Weighted clusters for the spin-1/2 Heisenberg model in a field on the J₁–J₂ pyrochlore lattice, J = (1, 1), h = 4

Spins 1/2 sit on the infinite J₁–J₂ pyrochlore lattice. Its 3D cell has four sites (A1 to A4), and A2(0,0,1) is A2 shifted by (0,0,1) cells. Each cell's 36 bonds form two symmetry classes:
class 1, J₁ = 1: A1–A2, A1–A2(0,0,1), A1–A3, A1–A3(1,0,0), A1–A4, A1–A4(0,1,0), A2–A3(1,0,0), A2–A3(0,0,−1), A2–A4(0,1,0), A2–A4(0,0,−1), A3–A4, A3–A4(−1,1,0) (first neighbours, making a connected net)
class 2, J₂ = 1: A1–A2(−1,0,0), A1–A2(0,−1,0), A1–A2(1,0,1), A1–A2(0,1,1), A1–A3(0,1,0), A1–A3(0,0,−1), A1–A3(1,−1,0), A1–A3(1,0,1), A1–A4(1,0,0), A1–A4(0,0,−1), A1–A4(−1,1,0), A1–A4(0,1,1), A2–A3, A2–A3(0,1,0), A2–A3(1,0,−1), A2–A3(1,−1,−1), A2–A4, A2–A4(1,0,0), A2–A4(0,1,−1), A2–A4(−1,1,−1), A3–A4(−1,0,0), A3–A4(0,1,0), A3–A4(−1,0,−1), A3–A4(0,1,1) (second neighbours, making a connected net)
H = Σ J Sᵢ·Sⱼ − h Σ Sᶻᵢ counts each bond once, with h = 4 and ħ = 1. Bound the ground-state energy per site, e.

Bounds are rounded outwards (lower ones down, upper ones up). Gaps and percentages come from the printed numbers.

Let c₁, c₂ be the means of ⟨S·S⟩ over each class and m that of ⟨Sᶻ⟩ over the sites. Then e = 3c₁ + 6c₂ − 4m. Let each bond take the field (2/9)|J| from each end. One bond splits by its total Sᶻ, with levels −0.75, 0.25, 1/36, 17/36. Term by term, e ≥ −9 × 0.75 = −6.7500.

Any state bounds e from above. These repeat a unit along the given cell vectors, perhaps with commuting or disjoint gates on top, so that interval arithmetic can evaluate them on the infinite lattice.
optimized unit | repeated by | e ≤
16 unentangled spins | (2,−2,2) (1,0,0) (0,1,1) | −1.1373
16 spins with 144 commuting gates exp(−iθSᶻSᶻ), one a bond, in local axes | (2,−2,2) (1,0,0) (0,1,1) | −1.2563
one 16-site cluster | (2,−2,2) (1,0,0) (0,1,1) | −1.1781
one 16-site cluster joined by four 4-site gates | (2,−2,2) (1,0,0) (0,1,1) | −1.2032

For Anderson's cluster bound, spread one cell's total couplings, 12 for c₁, 24 for c₂ and −16 for m, over the matching terms in a cluster, to make an operator W. Averaged over its symmetry copies, ⟨W⟩ = 4e in the ground state, so e ≥ λ/4 for its lowest eigenvalue λ. The weights can be tuned, and other terms added with weights that cancel over equivalent places, since neither changes that average. These are six of 50 clusters tried with tuned weights, each the best trade-off of bound and simplicity in its size range, except V, picked as a weaker contrast:
I, a class-2 triangle with two of its 39 neighbours: A1, A2(−1,0,0), A3(0,0,−1), A4(−1,1,0), A4(−1,0,−1)
II, a triangle with four of its 33 neighbours: A1, A2, A4, A3, A3(1,0,0), A2(0,−1,0), A4(0,0,−1)
III, a triangle with six of its 33 neighbours: A1, A2, A4, A3, A3(1,0,0), A2(0,−1,0), A4(0,0,−1), A3(0,0,−1), A3(1,−1,0)
IV, a class-1 triangle with nine of its 31 neighbours: A1, A2, A4(0,1,0), A3, A3(0,1,0), A3(0,0,−1), A2(−1,0,0), A1(−1,1,0), A1(−1,0,−1), A2(−1,1,0), A4(−1,1,0), A4(−1,1,−1)
V, a class-2 triangle with nine of its 39 neighbours: A1, A2(−1,0,0), A3(0,0,−1), A2, A3, A1(−1,0,−1), A4, A4(0,1,0), A4(0,0,−1), A4(−1,1,0), A4(−1,0,−1), A4(−1,1,−1)
VI, a class-1 bond with ten of its 26 neighbours and two further sites: A1, A2, A3(1,0,0), A4(0,1,0), A3, A4, A3(0,0,−1), A4(0,0,−1), A3(0,−1,−1), A4(−1,0,−1), A2(−1,0,0), A2(0,−1,0), A1(−1,0,−1), A1(0,−1,−1)

The table has certified lower bounds on e, with the number of free weights in brackets. The gap is from a row's best bound to the best trial state's energy, relative to that energy's magnitude, 1.2563.
cluster | sites | bonds by class | equal weights | tuned weights | added pair terms | added three-site terms | gap | seconds
I | 5 | 2+5 | −3.0105 | −2.4716 (4) | −2.4225 (8) | −2.3571 (10) | 88% | 0.2
II | 7 | 8+8 | −2.4645 | −2.0685 (10) | −2.0623 (24) | −1.9599 (57) | 56% | 0.7
III | 9 | 12+10 | −2.5924 | −1.9629 (14) | −1.9185 (42) | −1.8267 (150) | 45% | 5
IV | 12 | 18+24 | −1.7137 | −1.7079 (1) | −1.6966 (3) | −1.6823 (8) | 34% | 3
V | 12 | 18+18 | −2.2266 | −1.8351 (3) | −1.8127 (9) | −1.7528 (27) | 40% | 7
VI | 14 | 23+28 | −1.8188 | −1.6711 (18) | −1.6595 (60) | not run | 32% | 19
On VI, tuned weights close 26% of the gap from −1.8188 and added pair terms 2.1%.

Number the sites of IV from 1 to 12. Each row's terms share its weight evenly.
for | terms | equal weight | mean in a ground state of that W | tuned weight
c₁ | 1–2, 1–3, 2–3, 4–7, 4–11, 5–8, 5–10, 6–9, 6–12, 7–11, 8–10, 9–12 | 8 | −0.037 | 7.5
c₁ | 1–4, 2–6, 3–5, 7–9, 8–11, 10–12 | 4 | 0.037 | 4.5
c₂ | 1–5, 1–6, 1–7, 1–11, 2–4, 2–5, 2–9, 2–12, 3–4, 3–6, 3–8, 3–10, 4–8, 4–9, 5–11, 5–12, 6–7, 6–10, 7–8, 7–12, 8–12, 9–10, 9–11, 10–11 | 24 | −0.169 | 24
m | 1, 2, 3, 4, 5, 6, 7, 8, 9, 10, 11, 12 | −16 | 0.167 | −16
Equal weights let c₁ be −0.037 on 1–2 but 0.037 on the equivalent 1–4. Tuning gives these two terms the weights 0.63 and 0.75, and both means become −0.013 in a mixture of the tuned W's lowest states. For total Sᶻ = 0, 1, 2, 3, 4, W's lowest levels are −6.2059, −6.7818, −6.8321, −5.9959, −4.2624, and no other sector goes below the least of them. With these rounded weights, interval Cholesky factorization proves W ≥ −6.8321, so e ≥ −1.7081. The table's −1.7079 comes from a separate certificate, with the weights tuned to seven decimals.

That optimum still tells apart operators that the lattice makes equivalent. Added terms equalize the set below, the best of up to four tried, using one of the two further free weights.
added terms | mean beforehand | weight
Sᶻ₁Sᶻ₂, Sᶻ₁Sᶻ₃, Sᶻ₂Sᶻ₃, Sᶻ₄Sᶻ₁₁, Sᶻ₆Sᶻ₁₂, Sᶻ₄Sᶻ₇, Sᶻ₇Sᶻ₁₁, Sᶻ₅Sᶻ₈, Sᶻ₈Sᶻ₁₀, Sᶻ₆Sᶻ₉, Sᶻ₉Sᶻ₁₂, Sᶻ₅Sᶻ₁₀ | 0.001 | −1.3
Sᶻ₁Sᶻ₄, Sᶻ₂Sᶻ₆, Sᶻ₃Sᶻ₅, Sᶻ₈Sᶻ₁₁, Sᶻ₇Sᶻ₉, Sᶻ₁₀Sᶻ₁₂ | 0.059 | 1.3
The four earlier weights are now 8.5, 3.5, 24, −16. With this rounding, W ≥ −6.7867, so e ≥ −1.6967, a gain of 0.0114. The table's −1.6966 comes from a separate certificate, with all three free weights tuned to seven decimals.

The best lower bound is the table's entry for VI with added pair terms, whose certificate isn't printed. So −1.6595 ≤ e ≤ −1.2563, which is 0.1190 to 0.5222 below the unentangled state's −1.1373.
uncertified mean | optimum of cluster VI | best trial state | difference × coefficient in e
c₁ | −0.0291 | −0.0200 | 0.0273
c₂ | −0.1698 | −0.0996 | 0.4212
m | 0.1384 | 0.1497 | −0.0452
The last column adds up to 0.4033, which differs from cluster VI's gap of 0.4032 owing to rounding.

Retuning cluster IV, without added terms, at other values of h gives these bounds, beside its uncertified means:
h | e ≥ | c₁ | c₂ | m
1 | −1.5082 | −0.09 | −0.21 | 0.00
2 | −1.5138 | −0.08 | −0.19 | 0.07
3 | −1.5958 | −0.08 | −0.19 | 0.08
5 | −1.8746 | −0.01 | −0.17 | 0.17
6 | −2.0412 | −0.01 | −0.17 | 0.17
8 | −2.4941 | 0.04 | −0.10 | 0.25
Used as a trial state at another h, the original ground state has energy e + (−m)(h − 4), which can't be below that row's bound. Since e ≤ −1.2563, h = 8 gives m ≤ (−2.4941 + 1.2563)/(−4) ≤ 0.310 and h = 1 gives m ≥ (−1.5082 + 1.2563)/3 ≥ −0.084.